Ising model on the oblique lattice, with J₁, J₂, J₃, J₅′, J₆ and J₇

The infinite oblique lattice consists of the integer points (x, y), with metric R² = 3x² + 2xy + 4y². Each site has a spin σ = ±1, and H = Σ J σᵢσⱼ, counting each pair once, with couplings labelled by symmetry class.

class | R² | example | pairs per site
1 | 3 | (0,0) to (1,0) | 1
2 | 4 | (0,0) to (0,1) | 1
3 | 5 | (1,0) to (0,1) | 1
5′ | 12 | (0,0) to (2,0), a site at its midpoint | 1
6 | 15 | (1,0) to (0,2) | 1
7 | 16 | (0,0) to (0,2) | 1

Bound the ground-state energy per site, E₀, for (J₁, J₂, J₃, J₅′, J₆, J₇) = (12, −5, 3, 12, 11, 11), (5, 2, 1, 3, −2, 1), (5, −1, 2, 1, −1, 1), (−12, 8, −10, 2, 1, 1) and (6, 3, −2, 4, −7, −6).

With spatial averages C = ⟨σᵢσⱼ⟩, the energy per site is E = J₁C₁ + J₂C₂ + J₃C₃ + J₅′C₅′ + J₆C₆ + J₇C₇. An inequality that holds in every state of a small cluster can be averaged over all the cluster's symmetry images. That makes it a linear constraint on these moments in any configuration, periodic or not. Below, a, b, c, … are the values on a cluster's sites, in order, and brackets give the classes of their pairs. Each step adds a constraint that the last optimum violates, and minimizes E again. The steps were picked from a wider search, with the final certificate known.

For (12, −5, 3, 12, 11, 11), E = 12C₁ − 5C₂ + 3C₃ + 12C₅′ + 11C₆ + 11C₇. Term by term, E ≥ −54 at the moments (C₁, C₂, C₃, C₅′, C₆, C₇) = (−1, 1, −1, −1, −1, −1).
On the triangle a (0,0), b (1,0), c (0,2) [ab in class 1; bc in 6; ac in 7], ⟨(a+b+c)²⟩ = 3 + 2C₁ + 2C₆ + 2C₇ ≥ 1, as the sum is odd, so L₁ = 1 + C₁ + C₆ + C₇ ≥ 0. It was −2 at the last optimum; now linear programming gives E ≥ −32 at (−1, 1, −1, −1, −1, 1).
On the straight row a (0,0), b (1,0), c (2,0) [ab, bc in 1; ac in 5′], (a+b+c)² ≥ 1 gives L₂ = 1 + 2C₁ + C₅′ ≥ 0. It was −2; now E ≥ −31 at (0, 1, −1, −1, −1, 0).
On (0,0), (1,0), (0,1) [ab in 1; ac in 2; bc in 3], (b+c−a)² ≥ 1 gives L₃ = 1 − C₁ − C₂ + C₃ ≥ 0. It was −1; now E ≥ −28 at (0, 1, 0, −1, −1, 0).
On (0,0), (0,1), (0,2) [ab, bc in 2; ac in 7], (a−b+c)² ≥ 1 gives L₄ = 1 − 2C₂ + C₇ ≥ 0. It was −1; now E ≥ −27 at (0, 1/2, −1/2, −1, −1, 0).
The certificate is E + 27 = 10L₁ + (5/2)L₂ + 3L₃ + L₄ + (19/2)(1 + C₅′) + (1 + C₆), in which no term is negative. From above, a search of periodic cells suggests σ = −1 only where 2x − y ≡ 0, 1, 2, 3 mod 8 (8-site cell). Per cell 4 of 8, 2 of 8, 6 of 8, 8 of 8, 8 of 8 and 4 of 8 pairs are antiparallel, which matches the optimum, so E₀ = −27.
Relative to the ordering energy (a uniformly random configuration’s energy minus this one’s), 27, the gap went 100%, 19%, 15%, 3.7%, 0, and dropping one constraint reopens it to 37% (L₁), 19% (L₂), 5.6% (L₃) or 3.7% (L₄). For general couplings the multipliers are (J₂ + J₃ + 2J₇)/2 on L₁, (2J₁ − J₂ + J₃ − 2J₇)/4 on L₂, J₃ on L₃, (−J₂ − J₃)/2 on L₄, (J₂ + 4J₅′ + 2J₇ − 2J₁ − J₃)/4 on (1 + C₅′) and (2J₆ − J₂ − J₃ − 2J₇)/2 on (1 + C₆). Varying J₅′ alone, the proof holds for J₅′ ≥ 5/2. Below 5/2 the structure is beaten by σ = −1 only where x ≡ 0 mod 2 (2-site cell), with moments (−1, 1, −1, 1, −1, 1).

For (5, 2, 1, 3, −2, 1), E = 5C₁ + 2C₂ + C₃ + 3C₅′ − 2C₆ + C₇. With L₁ to L₄, E ≥ −9 at (0, −1, −1, −1, 1, −1).
On the sites of L₁, (a−b+c)² ≥ 1 gives L₅ = 1 − C₁ − C₆ + C₇ ≥ 0. It was −1; now E ≥ −8 at (−1, −1, −1, 1, 1, −1).
On the sites of L₃, (a+b+c)² ≥ 1 gives L₆ = 1 + C₁ + C₂ + C₃ ≥ 0. It was −2; now E ≥ −7 at (0, −1, 0, −1, 1, 0).
On (1,0), (0,1), (0,2) [bc in 2; ab in 3; ac in 6], (b+c−a)² ≥ 1 gives L₇ = 1 + C₂ − C₃ − C₆ ≥ 0. It was −1; now E ≥ −13/2 at (0, −1/2, −1/2, −1, 1, 0).
The certificate is E + 13/2 = (9/4)L₂ + L₅ + (3/2)L₆ + (1/2)L₇ + (3/4)(1 + C₅′) + (1/2)(1 − C₆). Take σ = −1 only where 2x + y ≡ 0, 1, 3, 6 mod 8 (8-site cell). Per cell 4 of 8, 6 of 8, 6 of 8, 8 of 8, 0 of 8 and 4 of 8 pairs are antiparallel, which matches the optimum, so E₀ = −13/2.
Relative to the ordering energy, 13/2, the gap went 38%, 23%, 7.7%, 0, and dropping one constraint reopens it to 69% (L₂), 15% (L₅), 23% (L₆) or 7.7% (L₇). For general couplings the multipliers are (2J₁ − J₂ − J₃ + 2J₇)/4 on L₂, J₇ on L₅, (J₂ + J₃)/2 on L₆, (J₂ − J₃)/2 on L₇, (J₂ + J₃ + 4J₅′ − 2J₁ − 2J₇)/4 on (1 + C₅′) and (J₃ − J₂ − 2J₆ − 2J₇)/2 on (1 − C₆). Varying J₃ alone, the proof holds for 0 ≤ J₃ ≤ 2.

For (5, −1, 2, 1, −1, 1), E = 5C₁ − C₂ + 2C₃ + C₅′ − C₆ + C₇. With L₁ to L₇, E ≥ −7 at (−1, 1, −1, 1, 1, 1).
On the sites of L₇, (a+b−c)² ≥ 1 gives L₈ = 1 − C₂ + C₃ − C₆ ≥ 0. It was −2; now E ≥ −6 at (−1, 0, 0, 1, 1, −1).
The certificate is E + 6 = L₂ + L₄ + (3/2)L₆ + (1/2)L₈ + (3/2)(1 + C₁) + (1/2)(1 − C₆). Take σ = −1 only where 2x + y ≡ 0, 1 mod 4 (4-site cell). Per cell 4 of 4, 2 of 4, 2 of 4, 0 of 4, 0 of 4 and 4 of 4 pairs are antiparallel, which matches the optimum, so E₀ = −6.
Relative to the ordering energy, 6, the gap went 17%, 0, and dropping one constraint reopens it to 33% (L₂), 17% (L₆) or 17% (L₈). Dropping just L₄ costs nothing. As C₇ = −1 + L₄ + L₆ − L₈ − (1 + C₁) + (1 − C₆), and C₇ ≥ −1 always, any configuration within ε of E₀ has −1 ≤ C₇ ≤ −1 + 2ε.

For (−12, 8, −10, 2, 1, 1), E = −12C₁ + 8C₂ − 10C₃ + 2C₅′ + C₆ + C₇. With L₁ to L₈, E ≥ −34 at (1, −1, 1, −1, −1, −1).
On the sites of L₃, (a−b+c)² ≥ 1 gives L₉ = 1 − C₁ + C₂ − C₃ ≥ 0. It was −2; now E ≥ −16 at (1, 0, 0, −1, −1, −1).
On the sites of L₂, (a−b+c)² ≥ 1 gives L₁₀ = 1 − 2C₁ + C₅′ ≥ 0. It was −2; now E ≥ −40/3 at (1/3, 1/3, 1, −1/3, −1, −1/3).
On the sites of L₇, (a−b+c)² ≥ 1 gives L₁₁ = 1 − C₂ − C₃ + C₆ ≥ 0. It was −4/3; now E ≥ −13 at (0, 0, 1, −1, 0, −1).
The certificate is E + 13 = (1/2)L₁ + (1/2)L₄ + (19/2)L₉ + (3/2)L₁₀ + (1/2)L₁₁ + (1/2)(1 + C₅′). Take σ = −1 only where x + y ≡ 0, 1 mod 4 (4-site cell). Per cell 2 of 4, 2 of 4, 0 of 4, 4 of 4, 2 of 4 and 4 of 4 pairs are antiparallel, which matches the optimum, so E₀ = −13.
Relative to the ordering energy, 13, the gap went 162%, 23%, 2.6%, 0, and dropping one constraint reopens it to 131% (L₉), 23% (L₁₀) or 2.6% (L₁₁). Dropping just L₁ or L₄ costs nothing. The simpler choice of σ = +1 everywhere has moments (1, 1, 1, 1, 1, 1), so the certificate's nonzero terms are L₁ = 4 and 1 + C₅′ = 2, and it lies (1/2)·4 + (1/2)·2 = 3 above the lower bound.

For (6, 3, −2, 4, −7, −6), E = 6C₁ + 3C₂ − 2C₃ + 4C₅′ − 7C₆ − 6C₇. With L₁ to L₁₁, E ≥ −35/2 at (0, −1/2, −1/2, −1, 1, 1).
On the sites of L₁, (a+b−c)² ≥ 1 gives L₁₂ = 1 + C₁ − C₆ − C₇ ≥ 0. It was −1; now E ≥ −13 at (0, −1, 0, −1, 0, 1).
The certificate is E + 13 = (1/2)L₂ + (1/2)L₆ + (5/2)L₇ + (9/2)L₁₂ + (7/2)(1 + C₅′) + (3/2)(1 − C₇). Take σ = −1 only where x + 2y ≡ 0, 1 mod 4 (4-site cell). Per cell 2 of 4, 4 of 4, 2 of 4, 4 of 4, 2 of 4 and 0 of 4 pairs are antiparallel, which matches the optimum, so E₀ = −13.
Relative to the ordering energy, 13, the gap went 35%, 0, and dropping one constraint reopens it to 7.7% (L₂), 7.7% (L₇) or 35% (L₁₂). Dropping just L₆ costs nothing. As C₃ = −(1/2)L₂ + (1/2)L₆ − (1/2)L₇ + (1/2)L₁₂ + (1/2)(1 + C₅′) − (1/2)(1 − C₇), any configuration within ε of E₀ has −ε ≤ C₃ ≤ ε.

The searches whose results were kept took 0.4 s.